Lehmann's bounds on three ¹A₁ levels of Li₂⁴⁺ beside a charge −1 (equilateral triangle, R = 0.6 bohr)

Two electrons move in the continuum around fixed point charges: Li(1), Li(2) and X form an equilateral triangle of side R, where R = 0.6. In atomic units Ĥ = h₁ + h₂ + 1/r₁₂, with h = −∇²/2 − 3/r_Li(1) − 3/r_Li(2) + 1/r_X. Energies omit the Coulomb energy among the centres, −2·3/0.6 + 9/0.6 = 5. The point group is C2v, with Li(1) at (0, 0.30, −0.07), Li(2) at (0, −0.30, −0.07) and X at (0, 0, 0.45). In the sector ¹A₁ (totally symmetric), the levels are E₀ ≤ E₁ ≤ …, with each multiplet counted once. Enclose the lowest few together.

Energy bounds are rounded outwards (lower ones and ρ down, upper ones up), and certified gaps are rounded up. Heights above E₀ and their percentages come from the printed bounds.

The states of h below −0.64 are counted by the eigenvalues above 1 of its Birman–Schwinger kernel. Expanding that in 1950 Sturmians, with a bound on the rest, shows that eigenvalue number 31 is at most 0.945, so there are only 30: 13×a₁ + 7×b₂ + 7×b₁ + 3×a₂. Gaussian orbitals |i⟩ approximate those, and 3×b₂ + b₁ + a₂ + 3×a₁ more allow for correlation. Bounds on their residuals prove h ≥ Σ eᵢ|i⟩⟨i| − 0.64(1 − P), where P projects on all 38. These are the main ones used below, with their radius about the centre of |charge|, their mean inverse distance from each kind of centre (which shows where they sit) and their e:

orbital | √⟨r²⟩ | ⟨1/r_Li(1)⟩ | ⟨1/r_X⟩ | e
1a₁ | 0.518 | 2.66 | 1.61 | −8.742
2a₁ | 1.34 | 1.03 | 0.91 | −2.803
3a₁ | 1.5 | 0.88 | 0.90 | −2.477
4a₁ | 2.1 | 0.61 | 0.57 | −1.460
5a₁ | 2.4 | 0.52 | 0.54 | −1.328
6a₁ | 3.0 | 0.49 | 0.45 | −1.301
7a₁ | 3.3 | 0.44 | 0.44 | −1.183

Without repulsion a configuration has its bare energy, the sum of its e. A state with an electron outside P is only known to lie above −8.742 − 0.64 = −9.382, a ceiling on every bound from these orbitals. Bazley's projection restores part of the repulsion: by Cauchy–Schwarz, 1/r₁₂ is at least the operator that is (Q r₁₂ Q)⁻¹ on a set Q of configurations and 0 elsewhere, so that replacement lowers every level.

Alone in Q, a configuration is lifted by 1/⟨r₁₂⟩, which is less than its true ⟨1/r₁₂⟩, while the others stay at their bare energies. The lowest few are:

sector | configuration | bare | ⟨r₁₂⟩ | bare + 1/⟨r₁₂⟩ | ⟨1/r₁₂⟩
¹A₁ | (1a₁)² | −8.742 − 8.742 = −17.484 | 0.6485 | −15.94 | 2.04
¹A₁ | 1a₁ 2a₁ | −8.742 − 2.803 = −11.545 | 1.230 | −10.73 | 1.09
¹A₁ | 1a₁ 3a₁ | −8.742 − 2.477 = −11.219 | 1.513 | −10.56 | 0.895
¹A₁ | 1a₁ 4a₁ | −8.742 − 1.460 = −10.202 | 2.018 | −9.71 | 0.608
¹A₁ | 1a₁ 5a₁ | −8.742 − 1.328 = −10.070 | 2.277 | −9.63 | 0.519
¹A₁ | 1a₁ 6a₁ | −8.742 − 1.301 = −10.043 | 2.756 | −9.68 | 0.507
¹A₁ | 1a₁ 7a₁ | −8.742 − 1.183 = −9.925 | 3.145 | −9.61 | 0.439

That projection supplies a ρ ≤ Eₙ. Take the lowest n Ritz functions ψ of K correlated Gaussians, with upper bounds λ and residuals r = (Ĥ − λ)ψ. If their matrix of (Ĥ − x)(Ĥ − ρ) has k negative eigenvalues, then at least k levels lie between x and ρ, so Eₙ₋ₖ > x. That is Lehmann's bound. Even with half its kinetic energy, h is certified to stay above −13.7. So with T the electrons' kinetic energy and any s > 0, Ĥ + c ≥ (T + s)/2 for c = 27.4 + s/2. Dividing the product by Ĥ + c gives a weighted bound, in which (ρ + c)μ takes the place of ‖r‖² when x is near λ, for a certified μ ≥ 2⟨r|(T + s)⁻¹|r⟩. For comparison, "one by one" estimates the gap from applying that to single functions from the top down, each taking as its ρ the better of the result for the level above and Bazley's bound on it.

¹A₁ has 16·17/2 (a₁⊗a₁) + 10·11/2 (b₂⊗b₂) + 8·9/2 (b₁⊗b₁) + 4·5/2 (a₂⊗a₂) = 237 configurations. With Q made from the lowest orbitals:

orbitals | size of Q | E₀ ≥ | E₁ ≥ | E₂ ≥ | E₃ ≥
1 | 1 | −15.943 | −11.545 | −11.219 | −10.202
2 | 2 | −15.903 | −11.545 | −11.219 | −10.202
3 | 3 | −15.898 | −11.545 | −11.219 | −10.202
4 | 5 | −15.885 | −11.219 | −10.721 | −10.202
6 | 10 | −15.855 | −10.726 | −10.517 | −10.202
9 | 18 | −15.855 | −10.724 | −10.515 | −10.070
13 | 34 | −15.850 | −10.698 | −10.511 | −9.925
30 | 153 | −15.836 | −10.688 | −10.484 | −9.692
34 | 187 | −15.781 | −10.651 | −10.468 | −9.692
38 | 237 | −15.680 | −10.623 | −10.428 | −9.678

Take n = 3, ρ = −9.678, s = 10 and c = 32.4. In brackets is each Ritz value's gap to its weighted lower bound, with both rounded outwards:

K | λ₀ | λ₁ | λ₂ | seconds
12 | −15.480 (0.609) | −10.484 (4.159) | −10.311 (3.320) | 0.8
24 | −15.530 (0.156) | −10.550 (1.644) | −10.365 (1.179) | 2.2
48 | −15.544 (0.035) | −10.573 (0.319) | −10.387 (0.284) | 5.1
96 | −15.5471 (0.0056) | −10.578 (0.059) | −10.392 (0.070) | 13
192 | −15.54758 (0.00099) | −10.5792 (0.0100) | −10.393 (0.014) | 42
384 | −15.54766 (0.00018) | −10.5794 (0.0019) | −10.3934 (0.0023) | 160

At K = 384, the certified gaps compare with the estimates from the matrix's diagonal alone:

level | ‖r‖²/(ρ − λ) | unweighted gap | μ(ρ + c)/(ρ − λ) | weighted gap | one by one
E₀ | 0.936/5.86966 ≈ 0.16 | 0.17 | 4.22×10⁻⁵·22.722/5.86966 ≈ 0.00016 | 0.00018 | 0.00019
E₁ | 1.04/0.9014 ≈ 1.2 | 1.3 | 7.34×10⁻⁵·22.722/0.9014 ≈ 0.0019 | 0.0019 | 0.0088
E₂ | 1.04/0.7154 ≈ 1.5 | 1.4 | 6.97×10⁻⁵·22.722/0.7154 ≈ 0.0022 | 0.0023 | 0.0022

level | leading configurations (uncertified) | best enclosure | height above E₀
E₀ | (1a₁)² 98% | [−15.54784, −15.54766] | —
E₁ | 1a₁ 2a₁ 87%, 1a₁ 3a₁ 6% | [−10.5813, −10.5794] | [4.96636, 4.96844] (±0.021%)
E₂ | 1a₁ 3a₁ 87%, 1a₁ 2a₁ 5% | [−10.3957, −10.3934] | [5.15196, 5.15444] (±0.024%)